Bounds on the magnetization curve of the spin-1/2 Heisenberg antiferromagnet on a modulated simple cubic lattice, J = (1, 1, 1/3, 1/2)

Spins 1/2 sit on an infinite simple cubic lattice with a periodic pattern of couplings. Its 3D cell has four sites (A, B, C, D), and B(1,0,0) is B shifted by (1,0,0) cells. Each cell's twelve bonds form four symmetry classes:
class 1, J₁ = 1: A–B, A–B(1,0,0), A–B(0,0,−1), A–B(1,0,−1) (making sheets)
class 2, J₂ = 1: A–C, A–C(0,−1,0) (making chains)
class 3, J₃ = 1/3: C–D, C–D(1,0,0), C–D(0,0,−1), C–D(1,0,−1) (making sheets)
class 4, J₄ = 1/2: B–D, B–D(0,−1,0) (making chains)
H = Σ J Sᵢ·Sⱼ − h Σ Sᶻᵢ counts each bond once, with ħ = 1. Bound the ground-state energy per site e at every h ≥ 0, and the field h* at which all spins become polarized.

Decimal bounds and ranges are rounded outwards (lower ends down, upper ends up). Gaps and the trial energy's size come from the rounded bounds.

Let c₁, c₂, c₃, c₄ be the mean of ⟨S·S⟩ over each class, and m that of ⟨Sᶻ⟩, which by site letter is m = (1/4)m(A) + (1/4)m(B) + (1/4)m(C) + (1/4)m(D). Then e = c₁ + (1/2)c₂ + (1/3)c₃ + (1/4)c₄ − hm. A piece with total spin T has Tᶻ ≤ T, so any rising line under its levels, plotted against T, is an operator inequality in Tᶻ. Averaged over the piece's symmetry copies, it holds for these means in any state. S₁, S₂, … are a piece's spins as listed, and a sum of spins shares its letter with its quantum number.

The bond A–B has levels −3/4, 1/4 at T = 0, 1, so c₁ ≥ max[−3/4, m(A) + m(B) − 3/4].
The bond A–C likewise gives c₂ ≥ max[−3/4, m(A) + m(C) − 3/4].
The bond C–D likewise gives c₃ ≥ max[−3/4, m(C) + m(D) − 3/4].
The bond B–D likewise gives c₄ ≥ max[−3/4, m(B) + m(D) − 3/4].
(a) On the six-arm star {A, B, C, B(1,0,0), B(0,0,−1), C(0,−1,0), B(1,0,−1)}, K = S₂+…+S₇ and T = S₁+K give S₁·K = (1/2)T(T+1) − (1/2)K(K+1) − 3/8. Its lowest level for each T is −1, −3/2, −2, 3/2 at T = 1/2, 3/2, 5/2, 7/2, and Tᶻ averages to m(A) + 4m(B) + 2m(C). So
  4c₁ + 2c₂ ≥ max[−2, (7/2)m(A) + 14m(B) + 7m(C) − 43/4].
(b) On the four-arm star {D, B, C, B(0,1,0), C(−1,0,0)}, K = S₂+S₃+S₄+S₅ and T = S₁+K give S₁·K = (1/2)T(T+1) − (1/2)K(K+1) − 3/8. Its lowest level for each T is −1, −3/2, 1 at T = 1/2, 3/2, 5/2, and Tᶻ averages to 2m(B) + 2m(C) + m(D). So
  2c₃ + 2c₄ ≥ max[−3/2, 5m(B) + 5m(C) + (5/2)m(D) − 21/4].
(c) On the square {A, A(1,0,0), B(1,0,0), B(1,0,−1)} (opposite corners first), K = S₁+S₂, L = S₃+S₄ and T = K+L give K·L = (1/2)T(T+1) − (1/2)L(L+1) − (1/2)K(K+1). Its lowest level for each T is −2, −1, 1 at T = 0, 1, 2, and Tᶻ averages to 2m(A) + 2m(B). So
  4c₁ ≥ max[−2, 2m(A) + 2m(B) − 2, 4m(A) + 4m(B) − 3].
(d) On the two-arm star {A, C, C(0,−1,0)}, K = S₂+S₃ and T = S₁+K give S₁·K = (1/2)T(T+1) − (1/2)K(K+1) − 3/8. Its lowest level for each T is −1, 1/2 at T = 1/2, 3/2, and Tᶻ averages to m(A) + 2m(C). So
  2c₂ ≥ max[−1, (3/2)m(A) + 3m(C) − 7/4].

Minimizing e under these, with c₁ ≤ 1/4, c₂ ≤ 1/4, c₃ ≤ 1/4, c₄ ≤ 1/4, |m(A)| ≤ 1/2, |m(B)| ≤ 1/2, |m(C)| ≤ 1/2 and |m(D)| ≤ 1/2, gives a broken line:
h | optimal c₁, c₂, c₃, c₄ | optimal m(A), m(B), m(C), m(D) | e ≥
0 to 1/3 | −1/4, −1/2, −3/4, 0 | 1/4, 1/4, −1/2, 1/2 | −3/4 − (1/8)h
1/3 to 7/3 | −1/4, −1/2, −1/2, −1/4 | 1/2, 0, −1/4, 1/2 | −35/48 − (3/16)h
7/3 to 9/2 | −1/4, −1/2, 0, 1/4 | 0, 1/2, 1/4, 1/2 | −7/16 − (5/16)h
9/2 to 65/12 | −1/4, −1/16, 1/4, 1/6 | 1/12, 5/12, 1/2, 1/2 | −5/32 − (3/8)h
above 65/12 | 1/4, 1/4, 1/4, 1/4 | 1/2, 1/2, 1/2, 1/2 | 25/48 − (1/2)h
As e is concave in h, and its slope is at least −1/2, only the corners need proof, each by a positive combination of the inequalities:
  h = 0: e = (1/12)c₃ + (1/2)(2c₁ + c₂) + (1/4)(c₃ + c₄) ≥ −1/16 − 1/2 − 3/16 = −3/4
  h = 1/3: e = (1/12)(c₁ − m(A) − m(B)) + (1/12)(c₃ − m(C) − m(D)) + (11/24)(2c₁ + c₂) + (1/4)(c₃ + c₄) + (1/24)c₂ ≥ −1/16 − 1/16 − 11/24 − 3/16 − 1/48 = −19/24
  h = 7/3: e = (1/6)(c₁ − m(A) − m(B)) + (1/4)(c₂ − m(A) − m(C)) + (1/3)(c₃ − m(C) − m(D)) + (1/4)(c₄ − m(B) − m(D)) + (1/4)(2c₁ + c₂) + (1/6)(2c₁ − m(A) − m(B)) ≥ −1/8 − 3/16 − 1/4 − 3/16 − 1/4 − 1/6 = −7/6
  h = 9/2: e = (13/24)(−m(D)) + (1/2)(c₁ − m(A) − m(B)) + (1/3)(c₃ − m(C) − m(D)) + (1/4)(c₄ − m(B) − m(D)) + (1/192)(8c₁ + 4c₂ − 7m(A) − 28m(B) − 14m(C)) + (11/48)(2c₁ − m(A) − m(B)) + (23/192)(4c₂ − 3m(A) − 6m(C)) ≥ −13/48 − 3/8 − 1/4 − 3/16 − 43/384 − 11/48 − 161/384 = −59/32
  h = 65/12: e = (11/48)(−m(C)) + (37/48)(−m(D)) + (23/24)(c₁ − m(A) − m(B)) + (1/3)(c₃ − m(C) − m(D)) + (1/4)(c₄ − m(B) − m(D)) + (1/192)(8c₁ + 4c₂ − 7m(A) − 28m(B) − 14m(C)) + (23/192)(4c₂ − 3m(A) − 6m(C)) ≥ −11/96 − 37/96 − 23/32 − 1/4 − 3/16 − 43/384 − 161/384 = −35/16

Trial states give upper bounds. In the cone state the spins have azimuth 0° at A, 180° at B, 180° at C, 0° at D in every cell, and one polar angle θ. So e ≤ −(25/48) sin²θ + (25/48) cos²θ − (1/2)h cos θ, which is least at cos θ = (6/25)h, up to 1.
State 1 has A and D down and the rest up: c₁ = −1/4, c₂ = −1/4, c₃ = −1/4, c₄ = −1/4 and m = 0, so e ≤ −25/48.
State 2 has all spins up: c₁ = 1/4, c₂ = 1/4, c₃ = 1/4, c₄ = 1/4 and m = 1/2, so e ≤ 25/48 − (1/2)h.

The pieces are added one at a time below. Gaps are relative to 0.520, the size of the trial energy at h = 0. The last column is what the inequalities allow once e is at most the trial energy, before that is rounded.
h | e ≥ from bonds | with (a) | with (b) | with (c) | with (d) | e ≤ | gap | m over its saturated value
0 | −1.563 | −0.938 | −0.750 | −0.750 | −0.750 | −0.520 (state 1) | 44% | ≤ 0.56
1 | −1.563 | −1.042 | −0.917 | −0.917 | −0.917 | −0.580 (cone) | 65% | ≤ 0.73
2 | −1.563 | −1.146 | −1.146 | −1.105 | −1.105 | −0.760 (cone) | 66% | 0.01 to 0.84
3 | −1.730 | −1.417 | −1.417 | −1.375 | −1.375 | −1.060 (cone) | 61% | 0.20 to 0.94
4 | −1.980 | −1.761 | −1.761 | −1.705 | −1.688 | −1.480 (cone) | 40% | 0.37 to 1.00
5 | −2.230 | −2.105 | −2.105 | −2.080 | −2.032 | −1.979 (state 2) | 10% | 0.60 to 1.00

Above h = 65/12 the lower bound equals the polarized state's energy, so h* ≤ 65/12. The cone is lower than that state up to h = 25/6. Small tilts εu, with u = 6, −5, −2, 1 on A, B, C, D, do better. As Σ(uᵢ − uⱼ)² is 484, 128, 36 and 72 by class, they change a cell's energy by ε²/2 times hΣSᵢuᵢ² − ΣJSᵢSⱼ(uᵢ − uⱼ)² = 33h − 165, which is negative for h < 5. So 5.000 ≤ h* ≤ 5.417.